O(4) quantum rotors on the kagome bilayer

Each site of the infinite kagome bilayer (one layer directly above the other) has a unit vector n with 4 components, whose squared angular momentum L² has levels l(l + 2). A site has 4 in-plane bonds and 1 interlayer bond.
H = ½ Σ L_i² − (2/3) Σ_in-plane n_i·n_j − (1/3) Σ_interlayer n_i·n_j.
Bound the ground-state energy per site, e.

Bounds are rounded outwards (lower ones down, upper ones up). Gaps come from the printed bounds.

Write the coupling as −(3/2)n·γn, where the matrix γ has 2/9 on in-plane bonds and 1/9 on interlayer bonds. Then −1 ≤ γ ≤ 1, and dropping L² gives e ≥ −3/2. Next give each bond the share |γ_ij| of its ends' kinetic energy. Its ground state is rotation invariant, and there it is |γ_ij| times the pendulum L² − 3 cos θ, with cos θ = n_i·n_j, which is tridiagonal on the zonal harmonics C_l, since cos θ C_l = ((l + 2)C_(l+1) + l C_(l−1))/(2l + 2). Its off-diagonal entries are negative, so putting any positive numbers in place of the C_l bounds it by the least ratio of a row's value to its C_l. Successive ratios C_l/C_(l−1) = 0.221, 0.118, 0.0816, 1, 1, … give at least −0.6633. The shares add up to ½ per site, so e ≥ −0.332.

Completing a square gives L_i² ≥ div F_i − F_i² for any tangent field F_i. For a matrix B = b(γ), let F_i be the part of (Bn)_i tangent to the sphere, and s = n_i·(Bn)_i. Then L_i² ≥ 3(B_ii − s) + s² − (Bn)_i², and s² − 3s ≥ −9/4. What is left of H is a quadratic form in unit vectors, which its extreme eigenvalue bounds, so
e ≥ (3/2) tr b − 9/8 − ½ max(b² + 3γ),
with the trace taken per site and the maximum over −1 ≤ γ ≤ 1. Closed walks, with steps u = 2/9 and v = 1/9, give tr γ² = 4u² + v² = 17/81, tr γ³ = 4u³ = 32/729, tr γ⁴ = 28u⁴ + 24u²v² + v⁴ = 545/6561, tr γ⁵ = 60u⁵ + 40u³v² ≈ 0.0379 and tr γ⁶ = 264u⁶ + 420u⁴v² + 60u²v⁴ + v⁶ ≈ 0.0449, while tr γ = 0.
b = 1.854 − 0.809γ has tr b = 1.854 and b² + 3γ = 3.437316 + 0.000228γ + 0.654481γ² ≤ 4.0921, so e ≥ −0.391.
b = 1.851 − 0.872γ − 0.306γ² has tr b ≈ 1.78678 and b² + 3γ = 3.426201 − 0.228144γ − 0.372428γ² + 0.533664γ³ + 0.093636γ⁴ ≤ 3.453, so e ≥ −0.172.
b = 1.83 − 0.83γ − 0.274γ² − 0.134γ³ has tr b ≈ 1.76661 and b² + 3γ = 3.3489 − 0.0378γ − 0.31394γ² − 0.0356γ³ + 0.297516γ⁴ + 0.073432γ⁵ + 0.017956γ⁶ ≤ 3.3505, so e ≥ −0.151.
The spherical model's b = √(3.0702 − 3γ) has tr b ≥ 1.6924 by Gauss quadrature, so e ≥ −0.122.

From above, independent rotors with |ψ|² = exp(κ cos θ) have ⟨cos θ⟩ = m(κ) = I₂(κ)/I₁(κ) and energy (3/8)κm − (3/2)m². No κ that was tried goes below 0. Let h = 3γn. The Jastrow state |ψ|² = exp(½β Σ n·h) has, by parts, the energy ((3/8)β − ½)⟨n·h⟩. Take β = 0.59. Given the neighbours, n·h has the mean |h|m(β|h|). As m(x)/x falls, |h| ≤ 3, and ⟨h²⟩ ≥ 17/9 by Griffiths' inequality, ⟨n·h⟩ ≥ (17/27)m(1.77) ≥ 0.2481, and e ≤ −0.069. Let |ψ|² be the distribution of the directions of Gaussian vectors, each component with covariance R = (3 + 0.87 − 3γ)^(−1/2). Their correlation ρ ≥ 0.113 and 0.0574 across bonds gives ⟨n_i·n_j⟩ = (9π/32)ρ ₂F₁(½, ½; 3; ρ²) ≥ 0.0999 and 0.0507. The kinetic energy is ⅛ of the Fisher information under rotations, which forgetting the lengths can't raise. So it is at most (3/2)(R_ii (R⁻¹)_ii − 1) ≤ 0.0745, and e ≤ 0.0745 − 4/3 × 0.0999 − 1/6 × 0.0507 ≤ −0.067.

The table collects the lower bounds, by the degree of b. Gaps to −0.069 are relative to the best trial state's |e|, 0.069.
method | e ≥ | gap | seconds
single bonds | −0.332 | 381% | –
degree 1 | −0.391 | 467% | 0.003
degree 2 | −0.172 | 149% | 0.006
degree 3 | −0.151 | 119% | 0.007
degree 5 | −0.128 | 86% | 0.008
degree 8 | −0.123 | 78% | 0.03
square root | −0.122 | 77% | 0.2
So −0.122 ≤ e ≤ −0.069. Second-order perturbation theory gives −(2 × 4/9 + 1/2 × 1/9)/12 ≈ −0.079, which isn't excluded. Spin waves give −3/2 + 3/2 × 1.669 ≈ 1.00, above a trial state.

With the coupling scaled, and the better lower bound's gap relative to the size of the upper bound:
factor | e ≥ (bonds) | e ≥ (square root) | e ≤ | state | gap
1/8 | −0.00585 | −0.00167 | −0.00122 | Jastrow | 37%
1/4 | −0.02327 | −0.00680 | −0.00486 | Jastrow | 40%
1/2 | −0.0909 | −0.0282 | −0.0189 | Jastrow | 49%
2 | −1.072 | −0.586 | −0.334 | product | 75%
4 | −3.00 | −2.12 | −1.77 | product | 20%
16 | −17.33 | −15.12 | −14.55 | product | 3.9%